Rydberg blockade on a 20-site patch of the triangular lattice, at detuning Δ = 0

20 atoms sit on a triangular grid of spacing 1 (dots are empty):
   .   .   .   1   .
 .   2   3   4   5
   6   7   8   9  10
11  12  13   .   .
  14  15  16   .   .
17  18  19  20   .
A radius of 1.3 blockades 40 pairs. No such pair may be doubly excited. In units of half the Rabi frequency, H = −Σ σˣᵢ − Δk on the allowed configurations, where k counts excited atoms and Δ = 0. Bound the lowest energy E₀.

Bounds, including those on Hψ/ψ, ⟨k⟩ and the cliques' levels, are rounded outwards (lower ones down, upper ones up). Widths come from the printed bounds.

Keeping the blockade only inside the cliques {1}, {2,6,7}, {3,4,8}, {5,9,10}, {11}, {12,13,15}, {14,17,18}, {16,19,20} enlarges the space, which can only lower the energy. Each clique is then a superatom whose drive grows as √size, with lowest level −√3 > −1.733 and −√1 = −1, so E₀ ≥ −6×1.733 − 2×1 = −12.398.

Off-diagonal elements are ≤ 0, so E₀ ≥ min Hψ/ψ for any ψ > 0 (Barta). The N(k) configurations with k excitations leave at most F(k) atoms free to be excited. Take ψ = 0.63ᵏ. Then Hψ/ψ (last column) is lowest for an excited set that leaves the most free:
k | N | such a set | its free atoms | F | −k/0.63 − 0.63F ≥
0 | 1 | {} | {1…20} | 20 | −12.6
1 | 20 | {1} | {2,3,6…20} | 17 | −12.3
2 | 150 | {1,10} | {2,3,6,7,8,11…20} | 15 | −12.63
3 | 536 | {1,10,17} | {2,3,6,7,8,11,12,13,15,16,19,20} | 12 | −12.33
4 | 964 | {1,2,8,10} | {11,12,14…20} | 9 | −12.02
5 | 857 | {1,2,8,10,11} | {15…20} | 6 | −11.72
6 | 349 | {1,2,8,10,11,17} | {15,16,19,20} | 4 | −12.05
7 | 53 | {1,2,8,10,11,15,17} | {20} | 1 | −11.75
8 | 1 | {1,2,8,10,11,15,17,20} | {} | 0 | −12.7
So this ψ gives E₀ ≥ −12.70. From above, ψ = 0.55ᵏ weights the rows by N×0.3025ᵏ, mostly k = 0 (2.2%), k = 1 (13.1%), k = 2 (29.8%), k = 3 (32.2%), k = 4 (17.5%) and k = 5 (4.7%). The unrounded weights give ⟨k⟩ ≥ 2.662, so E₀ ≤ −(2/0.55)⟨k⟩ ≤ −9.68.

Now let ψ be any function of k. Barta gives E₀ ≥ −12.14 if every ratio r(k) = ψ(k+1)/ψ(k) has F(k)r(k) ≤ 12.14 − k/r(k−1). Rounding each down:
  r(0) = 12.14/20 → 0.607
  r(1) = (12.14 − 1/0.607)/17 → 0.617
  r(2) = (12.14 − 2/0.617)/15 → 0.593
  r(3) = (12.14 − 3/0.593)/12 → 0.59
  r(4) = (12.14 − 4/0.59)/9 → 0.595
  r(5) = (12.14 − 5/0.595)/6 → 0.622
  r(6) = (12.14 − 6/0.622)/4 → 0.623
  r(7) = (12.14 − 7/0.623)/1 → 0.904
and finally 12.14 − 8/0.904 ≈ 3.3 ≥ 0. This is a tridiagonal eigenproblem with squared off-diagonals (k+1)F(k) = 20, 34, 45, 48, 45, 36, 28, 8. Rayleigh's upper bound replaces F(k) by its mean (k+1)N(k+1)/N(k), giving 20, 2²×150/20 ≈ 30.0, 3²×536/150 ≈ 32.2, 4²×964/536 ≈ 28.8, 5²×857/964 ≈ 22.2, 6²×349/857 ≈ 14.7, 7²×53/349 ≈ 7.44, 8²×1/53 ≈ 1.21.

Barta's and Rayleigh's bounds, each optimized separately, with parameters counted after symmetry and widths relative to the 10.0019 that driving provably gains:
  ψ(k), from the two tridiagonal eigenvalues (8 parameters): [−12.1331, −9.7049], 24%
  a factor per excited atom (20 parameters, 0.1 s): [−11.7217, −9.9640], 18%
  × a function of k (27 parameters, 0.2 s): [−11.1688, −9.9706], 12%
  × a factor per free atom (43 parameters, 0.9 s): [−10.2101, −9.9996], 2.1%
  × pair factors at distance 2 in the blockade graph (85 parameters, 6 s): [−10.1137, −10.0006], 1.1%
  eigenvector (all 2931 configurations): [−10.0020, −10.0019]

Eigenvectors also give E₀ ≥ −9.3005 at Δ = −0.25 and −10.7839 at 0.25. By concavity in Δ, the ground state's ⟨k⟩ lies between 4(10.0019 − 9.3005) = 2.8056 and 4(10.7839 − 10.0019) = 3.128.